Testing a local energy checked on a grid for a particle on the 4-sphere

(a) A particle on the unit 4-sphere has H = −∇² + V with V = −4 cos θ (ħ²/2m = 1), where θ is the angle from a pole. E₀ is its lowest energy. The ground state has no node, so work among functions of θ alone. Here ∇²ψ = ψ″ + 3ψ′ cot θ, with weight sin³θ. With c = cos θ ∈ [−1, 1], V = −4c. Let C be the least value of Hξ/ξ at c = −1/2, 0 and 1/2, where ξ > 0 has −ξ′/ξ = (3/4 − 3c/8) sin θ. Prove or refute the claim E₀ ≥ C.
(b) As in (a), with V = −6 cos θ (which becomes −6c) and −ξ′/ξ = (1 − c) sin θ.
(c) As in (a), with V = −16 cos θ (which becomes −16c) and −ξ′/ξ = (2 − 2c) sin θ.

Bounds are rounded outwards (lower ones down, upper ones up), and in the proof C is rounded towards E₀. Gaps and percentages come from the rounded numbers as printed.

(a) The local energy is −4c + (−15c²/8 + 3c + 3/8) − (−9c⁴/64 + 9c³/16 − 27c²/64 − 9c/16 + 9/16) = 9c⁴/64 − 9c³/16 − 93c²/64 − 7c/16 − 3/16, with the values
  c = −1/2: 9/1024 + 9/128 − 93/256 + 7/32 − 3/16 = −259/1024
  c = 0: −3/16
  c = 1/2: 9/1024 − 9/128 − 93/256 − 7/32 − 3/16 = −851/1024
so C = −851/1024 < −0.8310. But as c → 1 it tends to 9/64 − 9/16 − 93/64 − 7/16 − 3/16 = −5/2, which is lower, so Barta's inequality with ξ does not give C.

For real W(θ), integrating ‖ψ′ + Wψ‖² by parts gives H = A†A + U, with A = d/dθ + W and U = V + div W − W², where div W = W′ + 3W cot θ. As A†A ≥ 0, E₀ ≥ inf U, and a number lies under U if the difference can be written with no negative term. With W = (bc + a) sin θ, U = b²c⁴ + 2abc³ + (a² − b² + 5b)c² + (−2ab + 4a − 4)c − a² − b, and inf U is largest near a = 0.929 and b = −0.117. For W = (15/16 − c/8) sin θ,
  div W = −5c²/8 + 15c/4 + 1/8 and W² = −c⁴/64 + 15c³/64 − 221c²/256 − 15c/64 + 225/256
  U = c⁴/64 − 15c³/64 + 61c²/256 − c/64 − 193/256
  U + 19/25 = (25/2496)(c − 39/50)² + c²(1 − c)(7/32 − c/64) + 95c²/9984 ≥ 0
so E₀ ≥ −19/25 = −0.76. That exceeds C, so the claim is true here.

Upper bound. The mean energy of any trial state is at least E₀. Take ψ = 1 + c, so that ψ′ = −sin θ. Averaging over the normalized measure, ⟨cⁿ⁺²⟩/⟨cⁿ⟩ = (n + 1)/(n + 5) and odd moments vanish, so ⟨c²⟩ = 1/5. Then
  norm = ⟨c² + 2c + 1⟩ = 1/5 + 1 = 6/5
  kinetic = ⟨−c² + 1⟩ = −1/5 + 1 = 4/5
  potential = ⟨−4c³ − 8c² − 4c⟩ = −8/5
and E₀ ≤ (4/5 − 8/5)/(6/5) = −2/3 < −0.6666.

A more flexible state does better. Take ψ = 1 + c + 2c²/5, so that ψ′ = (−4c/5 − 1) sin θ. With ⟨c⁴⟩ = 3/35 as well,
  norm = ⟨4c⁴/25 + 4c³/5 + 9c²/5 + 2c + 1⟩ = 12/875 + 9/25 + 1 = 1202/875
  kinetic = ⟨−16c⁴/25 − 8c³/5 − 9c²/25 + 8c/5 + 1⟩ = −48/875 − 9/125 + 1 = 764/875
  potential = ⟨−16c⁵/25 − 16c⁴/5 − 36c³/5 − 8c² − 4c⟩ = −48/175 − 8/5 = −328/175
and E₀ ≤ (764/875 − 328/175)/(1202/875) = −438/601 < −0.7287.

So −0.7600 ≤ E₀ ≤ −0.7287, a gap of 0.96% of the zero-point energy (3.27). Numerically (uncertified) E₀ ≈ −0.73015. On the same scale the lower bound misses it by 0.91%, and the upper bounds −0.6666 and −0.7287 by 1.9% and 0.044%. C ≈ −0.83105 lies below the numerical E₀ by 3.1% of that scale.

(b) The local energy is −6c + (−5c² + 4c + 1) − (−c⁴ + 2c³ − 2c + 1) = c⁴ − 2c³ − 5c², with the values
  c = −1/2: 1/16 + 1/4 − 5/4 = −15/16
  c = 0: 0
  c = 1/2: 1/16 − 1/4 − 5/4 = −23/16
so C = −23/16 > −1.438. But as c → 1 it tends to 1 − 2 − 5 = −6, which is lower, so Barta's inequality with ξ does not give C.

Take ψ = 1 + 3c/2 + c², so that ψ′ = (−2c − 3/2) sin θ. Averaging over the normalized measure, ⟨cⁿ⁺²⟩/⟨cⁿ⟩ = (n + 1)/(n + 5) and odd moments vanish, so ⟨c²⟩ = 1/5 and ⟨c⁴⟩ = 3/35. Then
  norm = ⟨c⁴ + 3c³ + 17c²/4 + 3c + 1⟩ = 3/35 + 17/20 + 1 = 271/140
  kinetic = ⟨−4c⁴ − 6c³ + 7c²/4 + 6c + 9/4⟩ = −12/35 + 7/20 + 9/4 = 79/35
  potential = ⟨−6c⁵ − 18c⁴ − 51c³/2 − 18c² − 6c⟩ = −54/35 − 18/5 = −36/7
and E₀ ≤ (79/35 − 36/7)/(271/140) = −404/271 < −1.490. That is less than C, so the claim is false.

A valid lower bound. With W = (bc + a) sin θ, U = b²c⁴ + 2abc³ + (a² − b² + 5b)c² + (−2ab + 4a − 6)c − a² − b, and inf U is largest near a = 1.31 and b = −0.193. For W = (13/10 − 3c/16) sin θ,
  div W = −15c²/16 + 26c/5 + 3/16 and W² = −9c⁴/256 + 39c³/80 − 10591c²/6400 − 39c/80 + 169/100
  U = 9c⁴/256 − 39c³/80 + 4591c²/6400 − 5c/16 − 601/400
  U + 31/20 = (1 − c)[(2809/7600)(c − 19/53)² + c²(10061/121600 − 9c/256)] ≥ 0
so E₀ ≥ −31/20 = −1.55.

So −1.550 ≤ E₀ ≤ −1.490, a gap of 1.3% of the zero-point energy (4.49). Numerically (uncertified) E₀ ≈ −1.5105. On the same scale the lower bound misses it by 0.88%, and the upper by 0.46%. C = −1.4375 lies above the numerical E₀ by 1.6% of that scale.

(c) The local energy is −16c + (−10c² + 8c + 2) − (−4c⁴ + 8c³ − 8c + 4) = 4c⁴ − 8c³ − 10c² − 2, with the values
  c = −1/2: 1/4 + 1 − 5/2 − 2 = −13/4
  c = 0: −2
  c = 1/2: 1/4 − 1 − 5/2 − 2 = −21/4
so C = −21/4 = −5.25. But as c → 1 it tends to 4 − 8 − 10 − 2 = −16, which is lower, so Barta's inequality with ξ does not give C.

Take ψ = 1 + 3c/2, so that ψ′ = −(3/2) sin θ. Averaging over the normalized measure, ⟨cⁿ⁺²⟩/⟨cⁿ⟩ = (n + 1)/(n + 5) and odd moments vanish, so ⟨c²⟩ = 1/5. Then
  norm = ⟨9c²/4 + 3c + 1⟩ = 9/20 + 1 = 29/20
  kinetic = ⟨−9c²/4 + 9/4⟩ = −9/20 + 9/4 = 9/5
  potential = ⟨−36c³ − 48c² − 16c⟩ = −48/5
and E₀ ≤ (9/5 − 48/5)/(29/20) = −156/29 < −5.37. That is less than C, so the claim is false.

A valid lower bound. With W = (bc + a) sin θ, U = b²c⁴ + 2abc³ + (a² − b² + 5b)c² + (−2ab + 4a − 16)c − a² − b, and inf U is largest near a = 2.67 and b = −0.477. For W = (8/3 − 7c/15) sin θ,
  div W = −7c²/3 + 32c/3 + 7/15 and W² = −49c⁴/225 + 112c³/45 − 517c²/75 − 112c/45 + 64/9
  U = 49c⁴/225 − 112c³/45 + 114c²/25 − 128c/45 − 299/45
  U + 217/30 = (c − 1/2)²[(1 − c)(154/75 − 49c/225) + 787/5940] + (361/7425)(c − 71/76)² ≥ 0
so E₀ ≥ −217/30 > −7.24.

So −7.24 ≤ E₀ ≤ −5.37, a gap of 21% of the zero-point energy (8.83). Numerically (uncertified) E₀ ≈ −7.166. On the same scale the lower bound misses it by 0.84%, and the upper by 20%. C = −5.25 lies above the numerical E₀ by 22% of that scale.